Rabi-coupled bosons on the diamond lattice at filling 1/2

Each site of the infinite diamond lattice holds any number of bosons a and b, with n = n_a + n_b. A site has 4 neighbours.
H = −Σ_⟨ij⟩ K_ij + Σ u_i, with K_ij = a_i†a_j + b_i†b_j + h.c. and u = 10n_a(n_a − 1) + 10n_b(n_b − 1) + 40n_a n_b − (a†b + b†a).
Bound e, the lowest energy per site at mean density ⟨n⟩ = 1/2.

Bounds and percentage ranges are rounded outwards (lower ends down, upper ends up). Gaps and other percentages come from the printed numbers.

Anderson's bound writes H as a sum of overlapping cluster Hamiltonians h, each at least its lowest level. Single bonds need no chemical potential here. Each h conserves N = Σ n, so small N can be diagonalized (levels at or near the minimum are rounded down, to certified floors). For the tail of large N, h is bounded by a sum of one-site floors, since ±K_ij ≤ n_i + n_j, and minimizing over the composition, with a†b + b†a ≤ n, gives u ≥ 10n² − 11n.
A bond has h = −K₁₂ + ¼(u₁ + u₂). On |b, b⟩, |a, b⟩, |a, a⟩, |b², 0⟩, |ab, 0⟩, |a², 0⟩ (symmetrized) it is [0, −¼√2, 0, −2, 0, 0; −¼√2, 0, −¼√2, 0, −2, 0; 0, −¼√2, 0, 0, 0, −2; −2, 0, 0, 5, −¼√2, 0; 0, −2, 0, −¼√2, 10, −¼√2; 0, 0, −2, 0, −¼√2, 5]. For N = 0…2 the lowest levels are 0, −1.2501, −1.063. For whole n the floor is 2.5n² − 3.75n ≥ 3n − 4.25 on each end, so h ≥ 3N − 8.5, which is at least 0.5 from N = 3 on. So e ≥ 2 × (−1.2501) ≥ −2.501.

For the star of bonds around a site, let h be 0.52u + 0.94n at the centre, plus the mean of 0.48u + 0.86n − 2K over its 4 neighbours. For N = 0…6 the lowest levels are 0, −0.756, −0.9919, −0.9922, −0.755, 0.032, 2.332. For whole n the floor is 5.2n² − 6.78n ≥ 2n − 3.58 on the centre and 1.2n² − 1.605n ≥ 2n − 2.41 on each of 4 tips, so h ≥ 2N − 13.22, which is at least 0.78 from N = 7 on. The stars add up to H with u replaced by u + 1.8n, so e ≥ −0.9 − 0.9922 ≥ −1.893.

Trial states bound e from above. The best Gutzwiller product of one-site states that was found has probabilities P(0), P(1), … ≈ 0.506, 0.488, 0.006, <0.001, … with |⟨a⟩| = 0.40 and |⟨b⟩| = 0.40. From its unrounded amplitudes, on-site energy −0.3479 and hopping −1.305 give e ≤ −1.652. Products of clusters of 2 sites, holding 1/4 of the bonds, give −1.672. Those of 4 sites, holding 3/8 of the bonds, give −1.683.

In the table, a cluster's bonds first have equal weights within a class, each with its share of its ends. Then each u, n and bond gets its own weight. The chemical potential is optimized for every entry. Sectors up to the listed N are certified one by one, on symmetric states, which hold the lowest level by Perron–Frobenius. Gaps from the reweighted bounds to −1.683 are relative to T = 1.33, the size of the hopping energy in the cluster product.
clusters | sites | N ≤ | states in the largest sector | e ≥ (equal) | e ≥ (reweighted) | gap | seconds
bonds | 2 | 18 | 670 | −2.501 | −2.501 | 62% | 0.3
pairs of adjacent bonds | 3 | 5 | 136 | −2.045 | −2.045 | 27% | 0.2
stars | 5 | 8 | 1813 | −1.893 | −1.892 | 16% | 0.4
hexagons | 6 | 9 | 14450 | −1.964 | −1.964 | 21% | 2

For the stars, leaving the weights of n or of u unoptimized gives −1.893 or −1.893. With all weights free, also making equivalent sites agree on every P(n) up to n = 4 adds nothing visible. At the reweighted optimum (−1.892) the 5-site cluster has N = 2 and 3 with weights 0.50 and 0.50, and P(n) ≈ 0.506, 0.489, 0.005, <0.001, … on a site of degree 4, against 0.506, 0.488, 0.006, <0.001, … in the cluster product. Thus −1.892 ≤ e ≤ −1.683, and the Gutzwiller bound is too high by 2.3% to 19% of T.

With the hopping scaled by s, using reweighted stars:
s | e ≥ | Gutzwiller e ≤
1/4 | −0.819 | −0.759
1/2 | −1.159 | −1.037
3/4 | −1.517 | −1.335
5/4 | −2.282 | −1.988
3/2 | −2.685 | −2.339
2 | −3.523 | −3.087
As e is concave in s, the true hopping energy at s = 1 is at least (−3.523 + 1.683)/1 = −1.84 and at most (−1.683 + 0.819)/0.75 = −1.152.